Two electrons on a 4-sphere, between two solvable couplings

Two electrons on the surface of a 4-sphere in ℝ⁵ have H = −½(∇₁² + ∇₂²) + V, with V = 33/r along the chord r, for unit radius. For a radius of 33 bohr the energy is E/1089 hartree. E is the lowest level of symmetry ³Dᵉ, whose states are functions of r times x₁y₁ − x₂y₂.

Bounds are rounded outwards (lower ones down, upper ones up), and λ's fraction of the way between the solvable couplings is rounded down. Relative errors come from the printed numbers.

Write the state as f(r) times the free state with orbital momenta 0 and 2. On f, H = 5 + K + V, and means ⟨…⟩ have the weight r⁵(4 − r²)² on [0, 2]. Here Krᵏ = ¼k(k + 10) rᵏ − k(k + 4) rᵏ⁻². With V = λ/r and ε = E − 5, f = Σcₖrᵏ needs k(k + 4)cₖ = λcₖ₋₁ + [¼(k − 2)(k + 8) − ε]cₖ₋₂, with c₀ = 1.

To end at degree 5 the series needs ε = 75/4, and then c₁ = (1/5)λ, c₂ = −25/16 + (1/60)λ², c₃ = −(127/560)λ + (1/1260)λ³, c₄ = 1275/2048 − (123/8960)λ² + (1/40320)λ⁴, c₅ = (63643/1075200)λ − (187/403200)λ³ + (1/1814400)λ⁵ and c₆ = −1615/32768 + (133753/64512000)λ² − (67/6912000)λ⁴ + (1/108864000)λ⁶. The largest zero of c₆, λ ≈ 27.78166, gives the nodeless ground state f ≈ 1 + 5.556r + 11.30r² + 10.72r³ + 4.802r⁴ + 0.8210r⁵.

To end at degree 6 the series needs ε = 24, and then c₁ = (1/5)λ, c₂ = −2 + (1/60)λ², c₃ = −(25/84)λ + (1/1260)λ³, c₄ = 9/8 − (251/13440)λ² + (1/40320)λ⁴, c₅ = (601/5040)λ − (403/604800)λ³ + (1/1814400)λ⁵, c₆ = −3/16 + (6169/1209600)λ² − (79/5184000)λ⁴ + (1/108864000)λ⁶ and c₇ = −(71/6720)λ + (1891/16934400)λ³ − (47/199584000)λ⁵ + (1/8382528000)λ⁷. The largest zero of c₇, λ ≈ 36.22160, gives likewise f ≈ 1 + 7.244r + 19.87r² + 26.94r³ + 19.31r⁴ + 7.017r⁵ + 1.017r⁶.

ε(λ) is concave, being a minimum of linear functions, and λ = 33 lies at least 0.61829 of the way from 27.78166 to 36.22160, so ε ≥ 75/4 + 0.61829 × 21/4 ≥ 21.996. The two exact states, used as trial states, give the tangents 75/4 + 5.21834 × 0.629081 ≤ 22.0328 and 24 − 3.2216 × 0.615716 ≤ 22.0165, whose slopes are their means of 1/r.

At λ = 33 itself, take ε = 21.95, the best from a scan, and stop at degree 6, working with exact coefficients and rounding only for display:
f ≈ 1 + 6.6r + 16.321r² + 19.613r³ + 12.091r⁴ + 3.5493r⁵ + 0.35009r⁶
(K + V − 21.95)f ≈ 0.1953r⁵ + 0.7177r⁶.
Both are positive, so Barta gives ε ≥ 21.95.
With 22.53 and degree 5:
f ≈ 1 + 6.6r + 16.2725r² + 19.3545r³ + 11.554r⁴ + 2.9759r⁵
(K + V − 22.53)f ≈ −0.3460r⁴ − 11.25r⁵.
Their signs differ everywhere, so the mean energy is lower and ε ≤ 22.53.

⟨Krᵏ⟩ = 0 and ⟨r⟩ = 320/231 give ⟨r²⟩ = 2, ⟨r³⟩ = 1280/429, ⟨r⁴⟩ = 32/7, ⟨r⁵⟩ = 1024/143, ⟨r⁶⟩ = 80/7, ⟨r⁷⟩ = 4096/221 and ⟨r⁸⟩ = 640/21, and so on. So Barta's unrounded f has ⟨f²⟩ ≈ 45979, mean 21.95 + 0.059153429 and variance 0.00023634. The series ends at degree 7 with one change of sign at λ ≈ 31.25, where the second level is therefore at least 119/4, and it rises with λ, so Temple subtracts 0.00023634/(119/4 − 22.009153429).

Against the estimate ε ≈ 22.00912707 from 14 powers:
method | ε | relative error
chord | ≥ 21.996 | 0.060%
series of degree 6 | ≥ 21.95 | 0.27%
Temple | ≥ 22.0091228 | 1.9×10⁻⁵%
better tangent | ≤ 22.0165 | 0.033%
series of degree 5 | ≤ 22.53 | 2.4%
mean of Barta's f | ≤ 22.009154 | 0.00012%
Hence 27.0091228 ≤ E ≤ 27.009154.